Matching powers in a factorization for a sextic single well

(a) A particle on the line has H = −d²/dx² + V with V = x⁶/4 + x⁴/2 − x³/2 + x²/4 − x/2 (ħ²/2m = 1). E₀ is its lowest energy. Choose the factorization so as to cancel as much of V as possible. Does it give E₀ exactly?
(b) As in (a), with V = x⁶ + x⁴ − x³ − 5x²/4 − x/2.

Bounds are rounded outwards (lower ones down, upper ones up). Gaps and percentages come from the rounded numbers as printed.

(a) For real W(x), integrating ‖ψ′ + Wψ‖² by parts gives H = A†A + U, with A = d/dx + W and U = V + W′ − W². As A†A ≥ 0, E₀ ≥ inf U, and a number lies under U if the difference can be written with no negative term. Take W = ax³ + bx² + kx + s, and cancel the coefficients in U of
  x⁶: 1/4 − a² = 0, take a = 1/2
  x⁵: −2ab = −b = 0, so b = 0
  x⁴: −2ak − b² + 1/2 = 1/2 − k = 0, so k = 1/2
  x³: −2as − 2bk − 1/2 = −s − 1/2 = 0, so s = −1/2

With W = x³/2 + x/2 − 1/2,
  W′ = 3x²/2 + 1/2 and W² = x⁶/4 + x⁴/2 − x³/2 + x²/4 − x/2 + 1/4
  U = 3x²/2 + 1/4
  U − 1/4 = 3x²/2 ≥ 0
so E₀ ≥ 1/4 = 0.25, though not with equality, as U isn't constant.

It pays to cancel less. For W = 3x³/8 + 3x/4,
  W′ = 9x²/8 + 3/4 and W² = 9x⁶/64 + 9x⁴/16 + 9x²/16
  U = 7x⁶/64 − x⁴/16 − x³/2 + 13x²/16 − x/2 + 3/4
  U − 3/5 = (x − 1)²[(7/64)x²(x + 1)² + (5/32)(x − 3/5)² + 43/480] + (5/192)(x − 2/5)² ≥ 0
so E₀ ≥ 3/5 = 0.6.

Upper bound. The mean energy of any trial state is at least E₀. Take ψ = φ = e^(−4(x − 1/4)²/5), so that ψ′/φ = 2/5 − 8x/5. Averaging over the normalized φ², x is Gaussian with mean 1/4 and variance 5/16, so ⟨x⟩ = 1/4, ⟨x²⟩ = 3/8, ⟨x³⟩ = 1/4, ⟨x⁴⟩ = 53/128 and ⟨x⁶⟩ = 769/1024. Then
  kinetic = ⟨64x²/25 − 32x/25 + 4/25⟩ = 24/25 − 8/25 + 4/25 = 4/5
  potential = ⟨x⁶/4 + x⁴/2 − x³/2 + x²/4 − x/2⟩ = 769/4096 + 53/256 − 1/8 + 3/32 − 1/8 = 977/4096
and E₀ ≤ 4/5 + 977/4096 = 21269/20480 < 1.04.

So 0.60 ≤ E₀ ≤ 1.04, a gap of 35% of the zero-point energy (1.24). Numerically (uncertified) E₀ ≈ 0.988. On the same scale the lower bounds 0.25 and 0.60 miss it by 60% and 31%, and the upper by 4.2%.

(b) Take W = ax³ + bx² + kx + s, and cancel the coefficients in U of
  x⁶: 1 − a² = 0, take a = 1
  x⁵: −2ab = −2b = 0, so b = 0
  x⁴: −2ak − b² + 1 = 1 − 2k = 0, so k = 1/2
  x³: −2as − 2bk − 1 = −2s − 1 = 0, so s = −1/2

With W = x³ + x/2 − 1/2,
  W′ = 3x² + 1/2 and W² = x⁶ + x⁴ − x³ + x²/4 − x/2 + 1/4
  U = 3x²/2 + 1/4
  U − 1/4 = 3x²/2 ≥ 0
so E₀ ≥ 1/4 = 0.25, though not with equality, as U isn't constant.

It pays to cancel less. For W = 5x³/6 + 5x/6 − 1/3,
  W′ = 5x²/2 + 5/6 and W² = 25x⁶/36 + 25x⁴/18 − 5x³/9 + 25x²/36 − 5x/9 + 1/9
  U = 11x⁶/36 − 7x⁴/18 − 4x³/9 + 5x²/9 + x/18 + 13/18
  U − 11/16 = x²(x − 1)²[(11/36)(x + 1)² + 2/9] + (1/36)(x + 1)² + 1/144 ≥ 0
so E₀ ≥ 11/16 > 0.68.

Upper bound. Take ψ = φ = e^(−(x − 1/4)²), so that ψ′/φ = 1/2 − 2x. Averaging over the normalized φ², x is Gaussian with mean 1/4 and variance 1/4, so ⟨x⟩ = 1/4, ⟨x²⟩ = 5/16, ⟨x³⟩ = 13/64, ⟨x⁴⟩ = 73/256 and ⟨x⁶⟩ = 1741/4096. Then
  kinetic = ⟨4x² − 2x + 1/4⟩ = 5/4 − 1/2 + 1/4 = 1
  potential = ⟨x⁶ + x⁴ − x³ − 5x²/4 − x/2⟩ = 1741/4096 + 73/256 − 13/64 − 25/64 − 1/8 = −35/4096
and E₀ ≤ 1 − 35/4096 = 4061/4096 < 1.00.

So 0.68 ≤ E₀ ≤ 1.00, a gap of 17% of the zero-point energy (1.89). Numerically (uncertified) E₀ ≈ 0.848. On the same scale the lower bounds 0.25 and 0.68 miss it by 32% and 8.9%, and the upper by 8.0%.